Ranking 4 shapes of H₇⁶⁺

Shape I: Sites 1–7 are fixed at (0,2,0), (1,0,1), (1,1,0), (1,1,2), (2,1,1), (2,2,2) and (3,2,1), in units of 1.8/√2.
Shape II: Sites 1–7 are fixed at (0,0,1), (0,1,0), (0,2,1), (1,1,1), (1,2,2), (2,0,1) and (2,2,1), in units of 1.8/√2.
Shape III: Sites 1–7 are fixed at (0,1,1), (1,1,0), (2,0,0), (2,1,1), (2,2,0), (3,1,0) and (4,1,1), in units of 1.8/√2.
Shape IV: Sites 1–7 are fixed at (0,0,2), (0,1,1), (0,2,2), (1,1,0), (1,1,2), (2,0,2) and (2,2,2), in units of 1.8/√2.
Each site holds a proton. An electron in ℝ³ has H = −½Δ − Σ Zᵢ/rᵢ in atomic units, Zᵢ being the 7 charges and rᵢ its distances to them. How do I, II, III and IV rank by the ground energy E, and by E + U with the nuclear repulsion U?

Bounds are rounded outwards (lower ones down, upper ones up). Differences and the percentage come from the printed bounds.

First, each one's point group, its repulsion, and the upper bound from an atomic orbital exp(−Zᵢrᵢ) on the best site:
I (C₁): U = 10/1.8 + 1/√6.48 + 7/√9.72 + 2/3.6 + 1/√16.2 is in [8.997651, 8.997652]. Site 5 feels the potential 5/1.8 + 1/3.12 ≈ 3.10, and gives E ≤ −3.38.
II (C₂): U = 10/1.8 + 4/√6.48 + 5/√9.72 + 2/3.6 is in [9.286210, 9.286211]. Site 4 feels the potential 6/1.8 ≈ 3.33, and gives E ≤ −3.57.
III (C₂v): U = 10/1.8 + 4/√6.48 + 4/√9.72 + 2/√16.2 + 1/√25.92 is in [9.103227, 9.103228]. Site 4 feels the potential 4/1.8 + 2/2.55 ≈ 3.01, and gives E ≤ −3.32.
IV (Cs): U = 8/1.8 + 5/√6.48 + 6/√9.72 + 2/3.6 is in [8.888686, 8.888687]. Site 5 feels the potential 5/1.8 + 1/2.55 ≈ 3.17, and gives E ≤ −3.44.

By Lieb's monotonicity theorem, E can't fall if none of the 21 distances shrinks. No matching of equal nuclei does that for any two of I, II, III and IV.

Write E = −k²/2. Relative to −½Δ + k²/2, each k/rᵢ has the eigenvalue 1/n on the nth shell of Sturmians (hydrogen orbitals with exponent k) about its site. Raising these to 1/(N+1) past shell N can only strengthen the attraction, and dropping them only weaken it, so finite matrices enclose E (Birman–Schwinger). The table has these enclosures, and how many of the 6 pairs they order.
N | I | II | III | IV | by E | by E+U | time
2 | [−4.77, −2.24] | [−4.78, −2.31] | [−4.79, −2.34] | [−4.75, −2.21] | 0 | 0 | 60 ms
4 | [−3.79, −3.40] | [−3.88, −3.58] | [−3.88, −3.46] | [−3.78, −3.45] | 0 | 0 | 80 ms
6 | [−3.727, −3.678] | [−3.840, −3.805] | [−3.810, −3.751] | [−3.735, −3.697] | 4 | 5 | 0.3 s
8 | [−3.718, −3.700] | [−3.833, −3.817] | [−3.801, −3.782] | [−3.727, −3.710] | 5 | 6 | 1.5 s

N = 8 leaves open I/IV in E. The ground state is invariant under its point group, and the same shells give a floor ρ under the second invariant level. So an invariant Gaussian trial function with variance σ² has Temple's E ≥ ⟨H⟩ − σ²/(ρ − ⟨H⟩).
I: 791 functions (26 s) give E ≤ ⟨H⟩ ≤ −3.7115239 and σ² ≤ 3.98×10⁻⁵; with ρ = −3.09, E(I) ≥ −3.7115239 − 3.98×10⁻⁵/0.6215239 ≥ −3.711588.
IV: 472 functions (17 s) give E ≤ ⟨H⟩ ≤ −3.7202918 and σ² ≤ 3.43×10⁻⁵; with ρ = −3.03, E(IV) ≥ −3.7202918 − 3.43×10⁻⁵/0.6902918 ≥ −3.720342.

With the best bounds above, the differences in E are III − II in [0.016, 0.051], IV − III in [0.061, 0.081] and I − IV in [0.00870, 0.00882]. So II < III < IV < I. The widest enclosure is 18% of the least difference between II and I, 0.105412. Despite a smaller U, IV binds the electron better than I. The single orbitals wrongly put I below III and IV below III. The differences in E + U are I − IV in [0.11766, 0.11779], III − I in [0.016, 0.036] and II − III in [0.131, 0.167]. So IV < I < III < II.